Weighted clusters for the transverse-field Ising ferromagnet on an eight-coordinated tetragonal net, J = (−1, −1, −1), h = 6

Spins 1/2 with Pauli matrices X, Y, Z sit on an infinite eight-coordinated tetragonal net. Its 3D cell has four sites (A1 to A4), and A2(−1,0,0) is A2 shifted by (−1,0,0) cells. Each cell's 16 bonds form three symmetry classes:
class 1, J₁ = −1: A1–A2, A1–A2(−1,0,0), A3–A4(0,1,−1), A3–A4(1,1,−1) (making chains)
class 2, J₂ = −1: A1–A3, A1–A4(0,0,−1), A2–A3(0,0,1), A2–A4 (making squares)
class 3, J₃ = −1: A1–A3(0,−1,0), A1–A3(−1,−1,0), A1–A4, A1–A4(−1,0,0), A2–A3, A2–A3(1,0,0), A2–A4(0,1,0), A2–A4(1,1,0) (making one-dimensional strands)
H = Σ J ZᵢZⱼ − h Σ Xᵢ counts each bond once, with h = 6. Bound the ground-state energy per site, e.

Bounds are rounded outwards (lower ones down, upper ones up), and a tiny safety margin can shift even round values. Gaps and percentages come from the printed numbers.

Let z₁, z₂, z₃ be the means of ⟨ZZ⟩ over each class and x that of ⟨X⟩ over the sites. Then e = −z₁ − z₂ − 2z₃ − 6x. A site's X term anticommutes with its half of its bonds, of norm 4. Their squares add, so e ≥ −√(6² + 4²) ≥ −7.2112.

Any state bounds e from above. These repeat a unit along the given cell vectors, perhaps with commuting or disjoint gates on top, so that interval arithmetic can evaluate them on the infinite lattice.
optimized unit | repeated by | e ≤
four unentangled spins | (1,0,0) (0,1,0) (0,0,1) | −6.25 + 10⁻⁶
four spins with 16 commuting gates exp(−iθSᶻSᶻ), one a bond, in local axes | (1,0,0) (0,1,0) (0,0,1) | −6.2995
one 16-site cluster | (1,1,1) (1,−1,−1) (0,1,−1) | −6.2756
one 16-site cluster joined by four 4-site gates | (2,1,−1) (1,0,1) (0,1,1) | −6.2898

For Anderson's cluster bound, spread one cell's total couplings, −4 for z₁, −4 for z₂, −8 for z₃ and −24 for x, over the matching terms in a cluster, to make an operator W. Averaged over its symmetry copies, ⟨W⟩ = 4e in the ground state, so e ≥ λ/4 for its lowest eigenvalue λ. The weights can be tuned, and other terms added with weights that cancel over equivalent places, since neither changes that average. These are six of 50 clusters tried with tuned weights, each the best trade-off of bound and simplicity in its size range, except V, picked as a weaker contrast:
I, a triangle with two of its 16 neighbours: A1, A2, A3, A2(−1,0,0), A1(1,1,0)
II, A1 with five of its eight neighbours and one further site: A1, A3, A2, A2(−1,0,0), A4, A4(−1,0,0), A2(−1,−1,0)
III, A1 with seven of its eight neighbours and one further site: A1, A4(0,0,−1), A3(0,−1,0), A3(−1,−1,0), A2(−1,−1,0), A4, A4(−1,0,0), A2, A2(−1,0,0)
IV, A1 with its eight neighbours and two further sites: A1, A4(0,0,−1), A3, A2, A2(−1,0,0), A4, A4(−1,0,0), A2(−1,−1,0), A3(−1,−1,1), A3(0,−1,0), A3(−1,−1,0)
V, a class-2 bond with eight of its twelve neighbours and one further site: A1, A3, A2, A2(−1,0,0), A4(0,1,0), A1(0,1,0), A1(1,1,0), A4(0,1,−1), A4(1,1,−1), A4, A4(−1,0,0)
VI, A1 with its eight neighbours and four further sites: A1, A4(0,0,−1), A3, A2, A2(−1,0,0), A4, A4(−1,0,0), A2(−1,−1,0), A3(−1,−1,1), A3(0,−1,0), A3(−1,−1,0), A2(0,−1,0), A2(−2,−1,0)

The table has certified lower bounds on e, with the number of free weights in brackets. The gap is from a row's best bound to the best trial state's energy, relative to that energy's magnitude, 6.2995.
cluster | sites | bonds by class | equal weights | tuned weights | added pair terms | added three-site terms | gap | seconds
I | 5 | 2+1+3 | −6.7986 | −6.6089 (7) | −6.6088 (13) | −6.6088 (24) | 4.9% | 0.1
II | 7 | 2+3+6 | −6.6331 | −6.5176 (7) | −6.5141 (16) | −6.5139 (35) | 3.4% | 0.4
III | 9 | 4+3+8 | −6.5824 | −6.4461 (10) | −6.4361 (35) | −6.4354 (127) | 2.2% | 10
IV | 11 | 6+5+10 | −6.5366 | −6.4035 (16) | −6.3938 (58) | not run | 1.5% | 10
V | 11 | 4+5+10 | −6.5850 | −6.4237 (13) | −6.4118 (48) | not run | 1.8% | 8
VI | 13 | 6+5+14 | −6.5415 | −6.3917 (19) | −6.3779 (83) | not run | 1.2% | 61
On VI, tuned weights close 62% of the gap from −6.5415 and added pair terms 5.7%.

Number the sites of V from 1 to 11. Each row's terms share its weight evenly.
for | terms | equal weight | mean in a ground state of that W | tuned weight
z₁ | 1–3, 1–4 | −2 | 0.475 | −0.7
z₁ | 2–8, 2–9 | −2 | 0.378 | −3.3
z₂ | 1–2 | −0.8 | 0.500 | −3
z₂ | 3–10, 4–11 | −1.6 | 0.334 | −0.7
z₂ | 6–8, 7–9 | −1.6 | 0.317 | −0.3
z₃ | 1–10, 1–11 | −1.6 | 0.342 | −0.8
z₃ | 2–3, 2–4 | −1.6 | 0.469 | −3.5
z₃ | 2–6, 2–7 | −1.6 | 0.404 | −3.1
z₃ | 3–5, 4–5 | −1.6 | 0.394 | −0.4
z₃ | 5–6, 5–7 | −1.6 | 0.346 | −0.2
x | 1 | −24/11 | 0.744 | −3.4
x | 2 | −24/11 | 0.684 | −11.6
x | 3, 4 | −48/11 | 0.791 | −3.7
x | 5 | −24/11 | 0.823 | −0.2
x | 6, 7 | −48/11 | 0.868 | −2.2
x | 8, 9 | −48/11 | 0.900 | −2.2
x | 10, 11 | −48/11 | 0.913 | −0.7
Equal weights let x be 0.684 on site 2 but 0.913 on the equivalent site 10. Tuning gives these two terms the weights −12 and −0.35, and both means become 0.846 in a mixture of the tuned W's lowest states. With these rounded weights, interval Cholesky factorization proves W ≥ −25.6975, so e ≥ −6.4244. The table's −6.4237 comes from a separate certificate, with the weights tuned to seven decimals.

That optimum still tells apart operators that the lattice makes equivalent. Added terms equalize the set below, the best of up to four tried, using one of the 35 further free weights.
added terms | mean beforehand | weight
Z₂Z₅ | 0.262 | −0.4
Z₄Z₆, Z₃Z₇ | 0.308 | 0.4
The 17 earlier weights are now −0.6, −3.4, −3.2, −0.5, −0.3, −0.8, −3.6, −3.3, −0.2, −0.1, −3.3, −12.6, −3, −0.3, −1.9, −2.3, −0.6. With this rounding, W ≥ −25.6855, so e ≥ −6.4214, a gain of 0.003. The table's −6.4118 comes from a separate certificate, with all 48 free weights tuned to seven decimals.

The best lower bound is the table's entry for VI with added pair terms, whose certificate isn't printed. So −6.3779 ≤ e ≤ −6.2995, which is 0.0495 to 0.1279 below the unentangled state's −6.25. Quantum Monte Carlo on 1152 sites at temperature 1/10 gives an uncertified −6.3012 ± 0.0019, 98% of the way from the lower bound to the upper.
uncertified mean | optimum of cluster VI | best trial state | difference × coefficient in e
z₁ | 0.3389 | 0.3980 | −0.0591
z₂ | 0.3402 | 0.3980 | −0.0578
z₃ | 0.3316 | 0.3961 | −0.1290
x | 0.8392 | 0.7852 | 0.3240
The last column adds up to 0.0781, which differs from cluster VI's gap of 0.0784 as its optimum's means are only approximate.

Retuning cluster IV, without added terms, at other values of h gives these bounds, beside its uncertified means:
h | e ≥ | z₁ | z₂ | z₃ | x
0 | −4.0001 | 1.00 | 1.00 | 1.00 | 0.00
2 | −4.2511 | 0.94 | 0.94 | 0.94 | 0.25
4 | −5.0211 | 0.73 | 0.73 | 0.73 | 0.53
8 | −8.2212 | 0.16 | 0.16 | 0.15 | 0.95
10 | −10.1523 | 0.10 | 0.10 | 0.10 | 0.98
14 | −14.0942 | 0.06 | 0.06 | 0.05 | 0.99
Used as a trial state at another h, the original ground state has energy e + (−x)(h − 6), which can't be below that row's bound. Since e ≤ −6.2995, h = 8 gives x ≤ (−8.2212 + 6.2995)/(−2) ≤ 0.961 and h = 4 gives x ≥ (−5.0211 + 6.2995)/2 ≥ 0.639.